Two strictly correlated electrons in a dome-shaped dot

In the continuous plane, two electrons have a density ρ ∝ (1 − r²/4) for r < 2. Pairs at distance d repel with w = 1/d. V is the least mean repulsion of any plan, a joint distribution of the two positions with density ρ.

Bounds on the repulsion are rounded outwards (lower ones down, upper ones up). Gaps come from the printed numbers.

The distance is at most r₁ + r₂, with equality on opposite sides of the centre. Its mean is therefore at most ∫rρ = 32/15, and as w is falling and convex, V ≥ w(∫rρ) ≥ 0.468. Placing the second electron at −r₁ gives V ≤ ∫ρ/(4r) ≤ 0.667. Convexity also makes it best to match small radii with large ones, since swapping partners brings two distances closer together whenever one pair has both larger radii. With N(r) the mean number within r, the optimal plan has N(r₁) = t and N(r₂) = 2 − t, for t uniform in (0, 1). The two radii meet at r = 1.08.

To bound its energy, cut t into K equal slices. Since w is convex, a pair's mean repulsion in a slice is at least w at its mean distance (Jensen), and at most the chord of w there, drawn across all distances that the positions' ranges allow (w at the least, if they are unbounded). For K = 5, with the chords from unrounded radii:
t | inner radius | outer radius | mean distance | repulsion ≥ | ≤
0 to 0.2 | 0 to 0.453 | 1.65 to 2.00 | 0.3005 + 1.775 | 0.4818 | 0.5008
0.2 to 0.4 | 0.453 to 0.650 | 1.49 to 1.65 | 0.5563 + 1.567 | 0.4709 | 0.4745
0.4 to 0.6 | 0.650 to 0.808 | 1.35 to 1.49 | 0.73106 + 1.4148 | 0.4660 | 0.4684
0.6 to 0.8 | 0.808 to 0.950 | 1.21 to 1.35 | 0.87991 + 1.2783 | 0.4633 | 0.4653
0.8 to 1 | 0.950 to 1.08 | 1.08 to 1.21 | 1.0164 + 1.1475 | 0.4621 | 0.4639

Averaging over the slices, with the last upper bound standing for V in gap/V:
K | V ≥ | V ≤ | gap/V | time
1 | 0.468 | 0.609 | 30% | 0.01 s
2 | 0.468 | 0.502 | 7.3% | <0.01 s
5 | 0.46882 | 0.47458 | 1.2% | <0.01 s
20 | 0.46887 | 0.46930 | 0.092% | 0.01 s
100 | 0.4688734 | 0.4688940 | 0.0044% | 0.05 s
500 | 0.46887348 | 0.46887460 | 0.00024% | 0.3 s

The dual certificate is the Kantorovich potential u, with u′(r) = w′(r + f), where f is the partner's radius, and u(∞) = 0. Then u(r₁) + u(r₂) − w(d) is greatest on the plan, where it equals 0.950, so V = ∫ρu − 0.950. Uncertified values:
r | N(r) | f | w(r + f) | u(r) | u(f)
0.1 | 0.010 | 1.93 | 0.493 | 0.925 | 0.518
0.22 | 0.048 | 1.838 | 0.486 | 0.896 | 0.539
0.39 | 0.149 | 1.705 | 0.477 | 0.857 | 0.570
0.56 | 0.301 | 1.564 | 0.471 | 0.819 | 0.602
0.69 | 0.448 | 1.45 | 0.467 | 0.790 | 0.626
0.81 | 0.602 | 1.343 | 0.464 | 0.764 | 0.650
0.92 | 0.757 | 1.24 | 0.463 | 0.740 | 0.672
1 | 0.875 | 1.164 | 0.462 | 0.723 | 0.688
1.1 | 1.027 | 1.065 | 0.462 | 0.702 | 0.710
1.3 | 1.333 | 0.857 | 0.464 | 0.659 | 0.754
1.5 | 1.617 | 0.635 | 0.468 | 0.616 | 0.802
1.7 | 1.846 | 0.396 | 0.477 | 0.571 | 0.855